Binary alloy on the hcp lattice, with V₁, V₁′, V₄ and W

The infinite hcp lattice consists of the integer points (x, y, z) with x − y ≡ 0 mod 3 for even z and x − y ≡ 1 mod 3 for odd z, with metric R² = x² + xy + y² + 2z². Each site has an occupation n = 0 or 1, and H = Σ V nᵢnⱼ + Σ W nᵢnⱼnₖ, counting each pair once, with couplings labelled by symmetry class. A solute atom has n = 1, and a host atom n = 0. W acts on every image of the equilateral triangle (0,0,0), (1,1,0), (−1,2,0) (1 per site).

class | R² | example | pairs per site
1 | 3 | (0,0,0) to (1,1,0), Δz = 0 | 3
1′ | 3 | (0,0,0) to (1,0,1), Δz = ±1 | 3
4 | 9 | (0,0,0) to (2,1,1), Δz = ±1 | 6

Bound the least energy per site E₀ at each concentration θ from 0 to 1/2, for (V₁, V₁′, V₄, W) = (2, 2, −1, 1) and (5, 5, 2, −2).

With spatial averages θ = ⟨n⟩, P = ⟨nᵢnⱼ⟩ and T = ⟨nᵢnⱼnₖ⟩, the energy per site is E = 3V₁P₁ + 3V₁′P₁′ + 6V₄P₄ + WT. An inequality that holds in every state of a small cluster can be averaged over all the cluster's symmetry images. That makes it a linear constraint on these moments in any configuration, periodic or not. Below, a, b, c, … are the values on a cluster's sites, in order, and brackets give the classes of their pairs. Coexisting domains of two structures attain the chord between their points (θ, E). Kanamori's method proves a chord to be E₀ by writing E minus the chord as a sum of nonnegative terms.

For (2, 2, −1, 1), E = 6P₁ + 6P₁′ − 6P₄ + T. A search of periodic cells suggests these structures, with moments (θ, P₁, P₁′, P₄, T):
I: the pure host; (0, 0, 0, 0, 0); E = 0
II: solute atoms only where 4x − y ≡ 0, 7 mod 18 (12-site cell, space group P2₁/m); (1/6, 0, 0, 1/12, 0); E = −1/2
III: solute atoms only where x − y ≡ 0, 4 mod 9 (6-site cell, space group Cmcm); (1/3, 1/9, 0, 2/9, 0); E = −2/3
IV: solute atoms only where y + 2z ≡ 0, 1 mod 4 (8-site cell, space group Pnma); (1/2, 1/6, 1/6, 1/3, 0); E = 0

On the triangle a (0,0,0), b (−1,2,0), c (2,1,1) [ab in class 1; ac, bc in 4], the integer N = a+b−c has ⟨N⟩ = θ and ⟨N²⟩ = 3θ + 2P₁ − 4P₄, so N(N−1) ≥ 0 gives L₁ = θ + P₁ − 2P₄ ≥ 0.
Chord I–II is exact, as E + 3θ = 3L₁ + 3P₁ + 6P₁′ + T ≥ 0.
On the 8-site cluster a (0,0,0), b (1,1,0), c (−1,2,0), d (0,3,0), e (1,0,1), f (−1,1,1), g (2,1,1), k (0,2,1), add these lines, whose means follow the arrows:
  6(d + g) − 2(a + b + c + e + f + k) → 0
  8(ac + ef) + 3(cd + eg) + 2(ab + bc + ek + fk) → 30P₁
  8af + 5(ae + cf) + 2(be + bk + ck) → 24P₁′
  −6(ag + cg + de + df) → −24P₄
  2(ak + bf + ce) − 6dg → 0, in a further class 2, with R² = 6
  −2(abc + efk) → −4T
Over 2⁸ states the least sum is −2, so L₂ = 1 + 15P₁ + 12P₁′ − 12P₄ − 2T ≥ 0.
Chord II–III is exact, as E − (−θ − 1/3) = L₁ + (1/3)L₂ + 2P₁′ + (5/3)T ≥ 0.
On the regular tetrahedron a (2,−1,0), b (0,0,0), c (1,1,0), d (1,0,1) [ab, ac, bc in 1; ad, bd, cd in 1′], N = a+b+c+d has ⟨N⟩ = 4θ and ⟨N²⟩ = 4θ + 6P₁ + 6P₁′, so (N−1)(N−2) ≥ 0 gives L₃ = 1 − 4θ + 3P₁ + 3P₁′ ≥ 0.
On the regular octahedron a (0,0,0), b (1,1,0), c (−1,2,0), d (1,0,1), e (−1,1,1), f (0,2,1), add:
  −(a + b + c + d + e + f) → −6θ
  ad + ae + bd + bf + ce + cf → 6P₁′
  abc + def → 2T
Over 2⁶ states the least sum is −2, so L₄ = 1 − 3θ + 3P₁′ + T ≥ 0.
Chord III–IV is exact, as E − (4θ − 2) = 3L₁ + L₃ + L₄ ≥ 0.

The formation energies E − 7θ are −5/3 (II), −3 (III) and −7/2 (IV). A linear program at fixed θ also bounds E₀, starting from the range that the one-site moment leaves each term alone (Fréchet's inequalities). The table gives its bound at the θ of II, III and IV as larger clusters are admitted, and the worst gap there, relative to the 13/8 by which IV beats a random arrangement with the same θ, which has E = 13/8.

θ | 1/6 | 1/3 | 1/2 | gap
each term alone (Fréchet) | −1 | −2 | −3 | 185%
plus L on ≤ 3 sites | −1/2 | −1 | −3/2 | 92%
plus L on ≤ 4 sites | −1/2 | −2/3 | −1/2 | 31%
plus L on ≤ 6 sites | −1/2 | −2/3 | 0 | 0
plus L on ≤ 8 sites | −1/2 | −2/3 | 0 | 0

For (5, 5, 2, −2), E = 15P₁ + 15P₁′ + 12P₄ − 2T. The candidates are:
I: θ = 0, E = 0
V: solute atoms only at (0,0,0), (0,2,1), with periods (0,0,2), (2,2,0), (−2,4,0) (8-site cell, D0₁₉ order); (1/4, 0, 0, 0, 0); E = 0
VI: solute atoms only where z ≡ 1 mod 2 (2-site cell, space group P-6m2); (1/2, 1/2, 0, 0, 1/2); E = 13/2

On (0,0,0), (1,1,0), (−1,2,0) [all pairs in class 1; abc in T], ⟨ab(1−c) + ac(1−b) + bc(1−a)⟩ = 3P₁ − 3T, so L₅ = P₁ − T ≥ 0.
Chord I–V is exact, as E = 2L₅ + 13P₁ + 15P₁′ + 12P₄ ≥ 0.
On the rhombus a (0,0,0), b (1,1,0), c (0,−1,1), d (1,0,1) [ab, cd in 1; ac, ad, bd in 1′; bc in 4], N = a+b+c+d has ⟨N⟩ = 4θ and ⟨N²⟩ = 4θ + 4P₁ + 6P₁′ + 2P₄, so (N−1)(N−2) ≥ 0 gives L₆ = 1 − 4θ + 2P₁ + 3P₁′ + P₄ ≥ 0.
On the tetrahedron a (0,0,0), b (1,1,0), c (−1,2,0), d (0,−1,1) [ab, ac, bc in 1; ad in 1′; bd, cd in 4; abc in T], L₇ = ⟨acd + abd + bcd(1−a) + (1−a)(1−b)(1−c)(1−d)⟩ = 1 − 4θ + 3P₁ + P₁′ + 2P₄ − T ≥ 0.
On a (0,0,0), b (3,0,0), c (−1,2,0), d (2,2,0), e (0,3,0), f (1,0,1), g (2,1,1), k (0,2,1), l (1,3,1), add:
  a − f − 2(b + c + d + e + g + k) − 4l → −16θ
  2(de + gl + kl) + ac + bd + gk → 9P₁
  2(dl + el) + bg + ck + ek → 7P₁′
  2(bk + bl + cg + cl) + ag + df + ef → 11P₄
  dk − ak → 0, in class 2
  be + fl − (ab + ae) → 0, in a further class 4′, with R² = 9
  bc − ad → 0, in a further class 6, with R² = 12
  −gkl → −T
Over 2⁹ states the least sum is −4, so L₈ = 4 − 16θ + 9P₁ + 7P₁′ + 11P₄ − T ≥ 0.
Chord V–VI is exact, as E − (26θ − 13/2) = 4L₆ + (11/6)L₇ + (1/6)L₈ + (5/2)P₄ ≥ 0.
The formation energies E − 40θ are −10 (V) and −27/2 (VI). At θ = 1/2 the linear program's bound, with Fréchet's inequalities always kept, drops from 13/2 to 115/18 without L₇. No other single L matters there.

The searches whose results were kept took 0.6 s, with candidate clusters and inequalities already listed.